Two atoms in a one-dimensional trap with a point barrier

Atoms A and B of masses 1 and 6 move on a continuous line, each in a harmonic trap with ħ = ω = 1, at whose centre sits a fixed point barrier C. Pairs repel by gδ(x − x′), with g(AB) = 1, g(AC) = 1 and g(BC) = 10. E is the lowest level of even parity.

Bounds are rounded outwards (lower ones down, upper ones up). Gaps come from the printed numbers.

In mass-scaled coordinates this is a plane oscillator, where a pair of reduced mass μ makes a δ line of strength γ = g√μ: 1√(6/7) = 0.92582 for AB, 1√1 = 1.0000 for AC and 10√6 = 24.495 for BC. Each ordering fills a wedge of angle φ, with cos²φ = (6/7) × 1/1² = 6/7 (22.208°) for BAC, cos²φ = (6/7) × 6/6² = 1/7 (67.792°) for ABC and φ = 90° for ACB. Free levels are 1, 3, 3, 3, 5, 5, 5, 5, …, and hard cores on all three pairs give 1 + 180°/90.000° in ACB, so 1 ≤ E ≤ 3.

In the free state with (0, 0) quanta along and across AB, √π V = 0.92582 + 1.0000 + 24.495 ≈ 26.421, so first order estimates 1 + 26.421/√π = 15.906, beyond even the hard-core value.

Weinstein weakens each line by letting it act on only n Hermite modes. With G their free resolvent, each negative eigenvalue of 1/γ + G(ε) is a level lifted above ε. Take ε = 2.26 and the mode exp(−x²/2), which leaves 1.76 for the motion across. On one line G = Γ(−0.63)/2Γ(−0.13) = 0.2267. Between lines √π G = Σⱼ C(2j, j) 4⁻ʲ cos²ʲφ/(2j + 1 − ε):
AB and AC: −1/1.26 + (3/7)/0.74 + (27/98)/2.74 + (135/686)/4.74 + (405/2744)/6.74 + …, so the whole series gives G = −0.0048
AB and BC: −1/1.26 + (1/14)/0.74 + (3/392)/2.74 + (5/5488)/4.74 + 0.000114/6.74 + …, so G = −0.3916
AC and BC: −1/1.26, so G = −0.4478.
On AB, AC and BC, 1/γ + G = [[1.0801 + 0.2267, −0.0048, −0.3916], [−0.0048, 1.0000 + 0.2267, −0.4478], [−0.3916, −0.4478, 0.0408 + 0.2267]], with eigenvalues −0.012, 1.27 and 1.54. Of one free level under 2.26, none can stay, so E ≥ 2.26. At 2.31, [[1.354, 0.037, −0.371], [0.037, 1.274, −0.431], [−0.371, −0.431, 0.315]] lifts zero of one, too few.

Rayleigh–Ritz with polynomials in each wedge's polar coordinates gives upper bounds. Gaps are relative to the shift from 1, about 1.57.
n | trial functions | lower | upper | gap | time
1 | 7 | 2.26 | 2.67 | 26% | 0.11 s
2 | 19 | 2.540 | 2.572 | 2.0% | 0.14 s
4 | 61 | 2.5633 | 2.5682 | 0.31% | 0.20 s
8 | 127 | 2.5669 | 2.5682 | 0.083% | 0.33 s
16 | 271 | 2.56782 | 2.56817 | 0.022% | 0.89 s
32 | 433 | 2.56805 | 2.56817 | 0.0076% | 3.1 s
So 2.56805 ≤ E ≤ 2.56817. Eight modes give 2.346 without AB (whose trial ⟨V⟩ is 0.112), 2.248 without AC (whose trial ⟨V⟩ is 0.200) and 1.633 without BC (whose trial ⟨V⟩ is 0.040).

The same methods enclose the other low levels of this symmetry.
level | free | bounds (lower at n = 8) | all cores hard
second | 3 | [3.185877, 3.185964] | 1 + 180°/67.792° ≈ 3.655 in ABC
third | 3 | [4.32180, 4.32243] | 3 + 180°/90.000° ≈ 5.000 in ACB
fourth | 3 | [4.5251, 4.5282] | 1 + 360°/90.000° ≈ 5.000 in ACB
fifth | 5 | [5.14719, 5.14735] | 3 + 180°/67.792° ≈ 5.655 in ABC
sixth | 5 | [5.312502, 5.312581] | 1 + 360°/67.792° ≈ 6.310 in ABC

Scaling all couplings:
g(AB), g(AC), g(BC) | lower at n = 16 | upper
0.1, 0.1, 1 | 1.737525 | 1.737583
0.5, 0.5, 5 | 2.30800 | 2.30831
2, 2, 20 | 2.76714 | 2.76743
10, 10, 100 | 2.94668 | 2.94685